Bose–Hubbard model on the diamond lattice at fixed chemical potential: moment bootstrap

Each site of the infinite diamond lattice holds any number of bosons, n = b†b. A site has 4 neighbours.
H = −Σ_⟨ij⟩ (b_i†b_j + h.c.) + (5/2) Σ n_i(n_i − 1) − (7/2) Σ n_i.
Bound e, the lowest energy per site over all particle numbers.

Bounds and proved ranges are rounded outwards (lower ends down, upper ends up). Gaps come from the rounded bounds.

For a first lower bound, dropping (b_i − b_j)†(b_i − b_j) ≥ 0 from every bond leaves (5/2)n(n − 1) − (15/2)n on each site. For n = 0, 1, 2, … this convex function starts 0, −15/2, −10, −15/2, 0, so e ≥ −10.

Trial states give the upper bounds −7.203 from a mean-field product with ⟨n⟩ = 1.79 and |⟨b⟩| = 1.26; −7.242 from a product of clusters of 4 sites.

The bootstrap works with the moments of a large periodic lattice's ground state, which stays a ground state when averaged over the space group, complex conjugation and the global phase. Let 1 be a neighbour of site 0, and average over the choices. Then
e = −(7/2)⟨n⟩ + (5/2)⟨b†²b²⟩ − 4⟨b₀†b₁⟩.
Minimizing this under constraints that the ground state obeys gives a lower bound. For any operators O, the matrix ⟨O†O′⟩ is positive (positivity), and ⟨[H, O]⟩ = 0 (stationarity). As no O can lower the energy, the matrix G(O, O′) = ½⟨O†[H, O′] + O′†[H, O]⟩ is positive too (stability). For example,
G(b, b) = (7/2)⟨n⟩ − 5⟨b†²b²⟩ + 4⟨b₀†b₁⟩
G(b†, b†) = −7/2 + (13/2)⟨n⟩ + 5⟨b†²b²⟩ − 4⟨b₀†b₁⟩
G(n, n) = 4⟨b₀†b₁⟩
G(b², b²) = 2⟨b†²b²⟩ − 10⟨b†³b³⟩ + 8⟨b₀†²b₀b₁⟩
G(b†b², b†b²) = −(3/2)⟨b†²b²⟩ − (23/2)⟨b†³b³⟩ − 5⟨b†⁴b⁴⟩ + 8⟨b₀†²b₀b₁⟩ + 4⟨b₀†³b₀²b₁⟩
G(b†², b†²) = −4 + 52⟨n⟩ + 58⟨b†²b²⟩ + 10⟨b†³b³⟩ − 16⟨b₀†b₁⟩ − 8⟨b₀†²b₀b₁⟩
G(b, b†b²) = −(3/2)⟨b†²b²⟩ − 5⟨b†³b³⟩ + 4⟨b₀†²b₀b₁⟩

The first rung is positivity for the operators 1, b₀², b₀³, and b, b† and n on site 0 and its 4 neighbours. Later rungs add stationarity and stability, which grow with the moments in use, and these groups of operators with their adjoints (not counting any that the first rung has):
hops (8 operators): b_i†b_j, n_j on bonds at site 0
far (24 operators): b within two steps
two-step (36 operators): b_i†b_k for two-step paths that contain site 0
cubics (42 operators): b_i, n_i b_i, n_i b_j, b_i†b_j² on the hops' bonds
pairs (17 operators): b_i², b_i b_j there
quartics (25 operators): b_i†²b_i², b_i†²b_i b_j, n_i n_j there
integers: ⟨O†(n₀ − m)(n₀ − m − 1)O′⟩ is positive, for m = 0…3 and O of degree 2 or less
Each dual certificate is checked in interval arithmetic. Its residual is controlled by a priori bounds ⟨b†ᵏbᵏ⟩ ≤ 2.5, 3.8, 4.7, 6.0, … for k = 1, 2, …, which follow from G(bᵏ, bᵏ) ≥ 0.

Each row keeps the earlier constraints. Where there was a choice, the first column shows the gap that each candidate would leave, and the best was taken. Gaps to −7.242 are relative to the size of the best trial state's hopping energy, which is 6.34.
gap if added | added | moments | largest matrix | e ≥ | gap | seconds (other candidates excluded)
– | first rung | 7 | 6 | −10.001 | 44% | 0.02
– | stationarity and stability | 11 | 6 | −10.001 | 44% | 0.02
hops 9.8%, far 44%, two-step 21%, cubics 16%, pairs 44%, quartics 34%, integers 44% | hops | 32 | 14 | −7.864 | 9.8% | 0.05
far 9.8%, two-step 7.0%, cubics 6.8%, pairs 7.8%, quartics 6.2%, integers 9.8% | quartics | 73 | 39 | −7.638 | 6.2% | 0.07
far 6.2%, two-step 4.3%, cubics 5.6%, pairs 6.2%, integers 6.0% | two-step | 129 | 75 | −7.512 | 4.3% | 0.2
far 3.9%, cubics 3.9%, pairs 4.2%, integers 4.2% | cubics | 193 | 75 | −7.488 | 3.9% | 0.4
far 3.2%, pairs 3.9%, integers 3.8% | far | 245 | 75 | −7.442 | 3.2% | 0.7
pairs 3.1%, integers 3.1% | integers | 251 | 75 | −7.441 | 3.1% | 0.8
– | pairs | 251 | 75 | −7.440 | 3.1% | 1
The last rung has 28 stationarity equations. Its gap is 6.8%* without quartics, 5.4% without stability, 3.9% without two-step, 3.9% without cubics, 3.8% without far, 3.7% without hops, 3.2% without stationarity and still 3.1% without integers or without pairs. An asterisk means that the solver stalled short of the optimum, and the entry is the best that was certified with those constraints or some of them.

Some optimal moments of the first and last rungs follow. They are uncertified, and quantities at an optimum use their unrounded values. Extremizing a moment on the last rung, with the energy held below the best trial state's, proves a range for it. A dash marks a first-rung moment that isn't in e.
moment | first rung | last rung | proved range
⟨n⟩ | 2.00 | 1.81 | 1.70 to 1.90
⟨b†²b²⟩ | 2.00 | 2.16 | 1.86 to 2.38
⟨b₀†b₁⟩ | 2.00 | 1.62 | 1.47 to 1.69
⟨n₀n₁⟩ | – | 3.18 | 2.80 to 3.47
⟨b†³b³⟩ | – | 1.53 | 1.15 to 1.77
At the last optimum, G(b, b†b²)² ≤ G(b, b) G(b†b², b†b²) reads 1.32² ≤ 2.04 × 3.73. The density is strictly between 1 and 2, which excludes a Mott insulator of integer filling. In all, −7.440 ≤ e ≤ −7.242. Fitted to the last rung's moments, the operator A ≈ b₀ + 0.52n₀b₀ − 0.45 Σ_j b_j + 0.048n₀ Σ_j b_j − 0.051 Σ_j n_j b_j has ⟨A†A⟩ = 0.0045 before rounding, against 1.8 for its first term alone, so its square is a nearly tight constraint.

With stationarity, stability, hops, quartics and two-step added, at other chemical potentials:
coefficient of Σ n | e ≥ | trial state's e | ⟨n⟩
−1 | −3.63 | −3.41 | 0.99 to 1.42
−9/4 | −5.41 | −5.16 | 1.26 to 1.69
−19/4 | −9.95 | −9.65 | 1.80 to 2.22
−6 | −12.71 | −12.38 | 2.06 to 2.48